A one-dimensional cluster ABCD with contact forces

The real line holds one particle A of mass 1, one particle B of mass 1, one particle C of mass 1 and a fixed centre D. H = Σpᵢ²/2mᵢ + Σgᵢⱼδ(xᵢ − xⱼ) over six pairs (ħ = 1), where g(AB) = 1, g(AC) = −2, g(AD) = 1, g(BC) = −2, g(BD) = 2 and g(CD) = −4. Is ABCD stable, and where is the bottom E of its spectrum?

Decimal bounds are rounded outwards (lower ones down, upper ones up). Percentages come from the printed bounds.

A pair of reduced mass μ has the cusp exp(−κ|x|), with κ = −μg: κ(AB) = −1 × 1/2 = −1/2, κ(AC) = 2 × 1/2 = 1, κ(AD) = −1 × 1 = −1, κ(BC) = 2 × 1/2 = 1, κ(BD) = −2 × 1 = −2 and κ(CD) = 4 × 1 = 4. So AC is bound at −½ × 1 × 2 = −1, BC is bound at −½ × 1 × 2 = −1 and CD is bound at −½ × 4 × 4 = −8.

Share each particle's kinetic energy equally among its attractive pairs (one for A, one for B, three for C), which then have reduced masses μ(AC) = 3/4, μ(BC) = 3/4 and μ(CD) = 3. Dropping the AB, AD and BD repulsion leaves E ≥ −Σμg²/2 = −27.

Barta: E is at least the least Hψ/ψ of any positive ψ. The product ψ of the six cusps cancels every δ, and decays in each gap at the rate a = Σκ of the pairs spanning it. With vᵢ = −∂ᵢ ln ψ/mᵢ, the twelve orderings up to reflection have
ordering | a | v | Hψ/ψ = −Σ½mv²
ABCD | −1/2, −1, 1 | 1/2, 1/2, −2, 0 | −9/4
ABDC | −1/2, −1, 6 | 1/2, 1/2, 0, 6 | −73/4
ACBD | −1/2, 7/2, 1 | 1/2, −4, 5/2, 0 | −45/4
ACDB | −1/2, 7/2, −3/2 | 1/2, −4, 0, −3/2 | −37/4
ADBC | −1/2, 5/2, 6 | 1/2, 0, −7/2, 6 | −97/4
ADCB | −1/2, 5/2, −3/2 | 1/2, 0, 4, −3/2 | −37/4
BACD | −3/2, −1, 1 | 3/2, −1/2, −2, 0 | −13/4
BADC | −3/2, −1, 6 | 3/2, −1/2, 0, 6 | −77/4
BCAD | −3/2, 5/2, 1 | 3/2, −4, 3/2, 0 | −41/4
BDAC | −3/2, 7/2, 6 | 3/2, 0, −5/2, 6 | −89/4
CABD | 6, 7/2, 1 | −6, 5/2, 5/2, 0 | −97/4
CBAD | 6, 5/2, 1 | −6, 7/2, 3/2, 0 | −101/4
The least value, in CBAD, proves E ≥ −101/4 = −25.2500. The rate between B and ACD is −3/2, so ψ is not normalizable and is no trial state.

The v need not be a gradient. Squaring ∂ᵢ + mᵢvᵢ proves E ≥ −max Σ½mv² whenever the separation speeds of two neighbours, before and after their exchange, add up to at least −2g: −2 for AB, 4 for AC, −2 for AD, 4 for BC, −4 for BD and 8 for CD. The centre D keeps v = 0. The optimum rounds to this, with v reversed and negated in mirror images.
ordering | v | Σ½mv²
ABCD | −1.6, −1.81, −3.63, 0 | 9.5065
ABDC | −0.03, 0, 0, 4.37 | 9.5489
ACBD | −1.2, −2.38, 3.46, 0 | 9.538
ACDB | −1.8, −4, 0, 0 | 9.62
ADBC | 0, 0, −3.1, 3.1 | 9.61
ADCB | 0, 0, 4, 1.8 | 9.62
BACD | −0.44, −2.2, −3.76, 0 | 9.5856
BADC | −0.01, −1.11, 0, 4.24 | 9.6049
BCAD | −1.54, −3.58, 1.99, 0 | 9.57405
BDAC | 0, 0, −3.1, 3.1 | 9.61
CABD | −3.55, 1.68, 1.81, 0 | 9.3505
CBAD | −3.38, 2.68, 0.65, 0 | 9.51465
In ACDB, for instance, AC has −2.2 + 6.2 = 4 with CADB, CD has 4 + 4 = 8 with ADCB and DB has 0 − 3.46 = −3.46 with ACBD. Hence E ≥ −9.62.

For an upper bound, let the rate in a gap depend freely on the two groups that it separates: a = 0.75 for A–BCD, 0.01 for B–ACD, 4.4 for C–ABD, 4.3 for D–ABC, 0.77 for AB–CD, 4.3 for AC–BD and 4.4 for AD–BC.
ordering | probability | v | Σ½mv² | contacts Σga
ABCD | 0.0030 | −0.75, −0.02, −3.53, 0 | 6.512 | 0.75 − 1.54 − 17.2 = −17.99
ABDC | 0.0030 | −0.75, −0.02, 0, 4.4 | 9.961 | 0.75 + 1.54 − 17.6 = −15.31
ACBD | 0.0005 | −0.75, −3.55, 0, 0 | 6.583 | −1.5 − 8.6 + 8.6 = −1.5
ACDB | 0.2339 | −0.75, −3.55, 0, 0.01 | 6.583 | −1.5 − 17.2 + 0.02 = −18.68
ADBC | 0.0005 | −0.75, 0, 0, 4.4 | 9.961 | 0.75 + 8.8 − 8.8 = 0.75
ADCB | 0.2286 | −0.75, 0, 4.39, 0.01 | 9.917 | 0.75 − 17.6 − 0.02 = −16.87
BACD | 0.2278 | −0.01, −0.76, −3.53, 0 | 6.519 | 0.01 − 1.54 − 17.2 = −18.73
BADC | 0.2227 | −0.01, −0.76, 0, 4.4 | 9.969 | 0.01 + 0.77 − 17.6 = −16.82
BCAD | 0.0399 | −0.01, −4.39, 0.1, 0 | 9.641 | −0.02 − 8.8 + 4.3 = −4.52
BDAC | 0.0399 | −0.01, 0, −0.1, 4.4 | 9.685 | 0.02 + 4.3 − 8.8 = −4.48
CABD | 0.0001 | −4.4, 0.1, 0, 0 | 9.685 | −8.8 + 4.3 + 8.6 = 4.1
CBAD | 0.0001 | −4.4, 0, 0.1, 0 | 9.685 | −8.8 + 4.4 + 4.3 = −0.1
The unrounded entries give E ≤ −8.3551, and sums of 3, 8 and 24 such functions give −8.4233, −8.4805 and −8.5051 (1.3 s).

Against E ≤ −8.5051, relative gaps are 217% for shared kinetic energy, 197% for Barta and 13% for the unrounded v, whose bound is −9.6164 (30 ms). Dropping the AB repulsion lowers that to −9.718. Dropping the AD repulsion lowers that to −10.214. Dropping the BD repulsion lowers that to −10.256.

The same bound on the fragments gives thresholds of at least −8.9627 for B + ACD, at least −8.8640 for A + BCD, −8 for AB + CD, at least −1.8019 for D + ABC, −1 for AC + BD, −1 for AD + BC and 0 for C + ABD. The upper bound is not below the value for B + ACD, so stability is left open.